Bounds on the magnetization of the two-orbital Hubbard model on the chain at n = 13/8

Spin-½ electrons move on an infinite one-dimensional lattice. Each site i also has a second orbital, labelled i′. The bonds are j–(j+1). Each site has two bonds.

  H = Σ_bonds [−t T_ij − t′ T_i′j′] + Σ_sites [U d_i + U₂ d_i′ + U′ n_i n_i′],

with T_ij = Σ_σ (c†_iσ c_jσ + h.c.), n_i = n_i↑ + n_i↓ and d_i = n_i↑ n_i↓. Here t = 1, t′ = 0.2, U = 4, U₂ = 4 and U′ = 4. There are n = 13/8 electrons per site. Let m be twice the total Sᶻ per site, and e(m) the lowest energy per site at that m. How large can m be in a ground state, with and without a field term −b m?

Bounds are rounded outwards (lower ones down, upper ones up), the lines' intercepts down and trial values Φ up; a tiny safety margin can shift even round values. Percentages come from the printed numbers, and the percentage of saturation is rounded up.

Lower bounds come from Anderson's argument. In a symmetry-averaged state equivalent terms have equal means, so one cell of H − μ Σ (n_i + n_i′) − 2bSᶻ has the same mean as any cluster operator h with the same total coefficient for each type of term. That mean is at least the lowest level of h over all particle numbers. The coefficients are optimized on the sites 0 1, and then on 0 1 2, there with T_ij and S_i·S_j allowed on further pairs (S_i the spin at i), in 0.8 s a point. Upper bounds are from matrix-product states of bond dimension up to 56. The gap between the two is given relative to the energy 0.976 that the lowest trial state gains over uncorrelated sites, filled at random so as to minimize just the on-site terms. These have energy 2.500.

At m = 3/8, with sites numbered from 1 as listed, the coefficients on two sites, at μ = 4.889 and b = 0.166, round to
  h = −T_12 − 0.2 T_1′2′ + 4(d_1 + d_2)/2 + 4(d_1′ + d_2′)/2 + 4(n_1 n_1′ + n_2 n_2′)/2 − 4.889(n_1 + n_2)/2 − 4.889(n_1′ + n_2′)/2 − 0.332(Sᶻ_1 + Sᶻ_2)/2 − 0.332(Sᶻ_1′ + Sᶻ_2′)/2.
With 0, 1, 2, … electrons the lowest levels are about 0.00, −3.53, −6.13, −7.181, −7.181, −6.07, −3.90, −0.19, 4.44. The proved minimum gives e ≥ −7.1815 + 4.889 × 1.625 + 0.166 × 0.375 ≥ 0.825.

At m = 11/8, the coefficients on two sites, at μ = 4.297 and b = 0.769, round to
  h = −T_12 − 0.2 T_1′2′ + 4(d_1 + d_2)/2 + 4(d_1′ + d_2′)/2 + 4(n_1 n_1′ + n_2 n_2′)/2 − 4.297(n_1 + n_2)/2 − 4.297(n_1′ + n_2′)/2 − 1.538(Sᶻ_1 + Sᶻ_2)/2 − 1.538(Sᶻ_1′ + Sᶻ_2′)/2.
The levels are about 0.00, −3.53, −5.63, −6.599, −6.599, −4.90, −2.22, 1.58, 6.81. The proved minimum gives e ≥ −6.5991 + 4.297 × 1.625 + 0.769 × 1.375 ≥ 1.440.

The table's other lower bounds, including all those on 3 sites, come from separate certificates that are not shown. Unless stated otherwise, what follows uses the better lower bound in each row. Full polarization is m = 13/8. Each certificate holds at every m, as a line of slope b below e(m).
m | lower bound, 2 sites | lower bound, 3 sites | upper bound | gap | the better bound's line
0 | 0.825 | 1.325 | 1.524 | 20% | 1.325
3/8 | 0.825 | 1.338 | 1.526 | 19% | 1.316 + 0.058m
5/8 | 0.867 | 1.353 | 1.545 | 20% | 1.313 + 0.063m
7/8 | 1.058 | 1.391 | 1.583 | 20% | 1.197 + 0.221m
9/8 | 1.249 | 1.511 | 1.668 | 16% | 0.832 + 0.603m
11/8 | 1.440 | 1.663 | 1.778 | 12% | 0.827 + 0.608m
13/8 | 1.749 | 1.815 | 1.912 | 9.9% | –
At full polarization any large enough b will do, so no line is listed.

Without a field, no line may lie above a trial energy at the ground state's m. Here the state with m = 0 reaches 1.524, so m ≤ (1.524 − 0.827)/0.608 ≤ 1.15. That is 71% of saturation at most. By convexity and spin reversal e(0) is the minimum, so full polarization costs at least 1.815 − 1.524 = 0.291 and at most 1.912 − 1.325 = 0.587 per site. To beat the state with m = 7/8, saturation needs b ≥ (1.815 − 1.583)/0.75 ≥ 0.309.

In a field, m minimizes e − bm. A line a + sm and a trial value Φ of e − bm then require a + (s − b)m ≤ Φ.
  At b = 0.1 the state with m = 5/8 reaches 1.483, so m ≤ (1.483 − 0.827)/(0.608 − 0.1) ≤ 1.30.
  At b = 0.2 the state with m = 7/8 reaches 1.408, so m ≤ (1.408 − 0.827)/(0.608 − 0.2) ≤ 1.43.
  At b = 0.4 the state with m = 9/8 reaches 1.218, so m ≥ (1.218 − 1.316)/(0.058 − 0.4) ≥ 0.28.
  At b = 0.5 the state with m = 11/8 reaches 1.091, so m ≥ (1.091 − 1.316)/(0.058 − 0.5) ≥ 0.50.

Convexity also brackets the field that holds a given m between chords (lower limits under 0.01 are left out):
  m = 3/8: b ≤ (1.668 − 1.338)/0.75 ≤ 0.44
  m = 5/8: b ≤ (1.912 − 1.353) ≤ 0.56
  m = 7/8: b ≤ (1.912 − 1.391)/0.75 ≤ 0.70
  m = 9/8: b ≤ (1.912 − 1.511)/0.5 ≤ 0.81
  m = 11/8: b ≥ (1.663 − 1.583)/0.5 ≥ 0.16 and b ≤ (1.912 − 1.663)/0.25 ≤ 1.00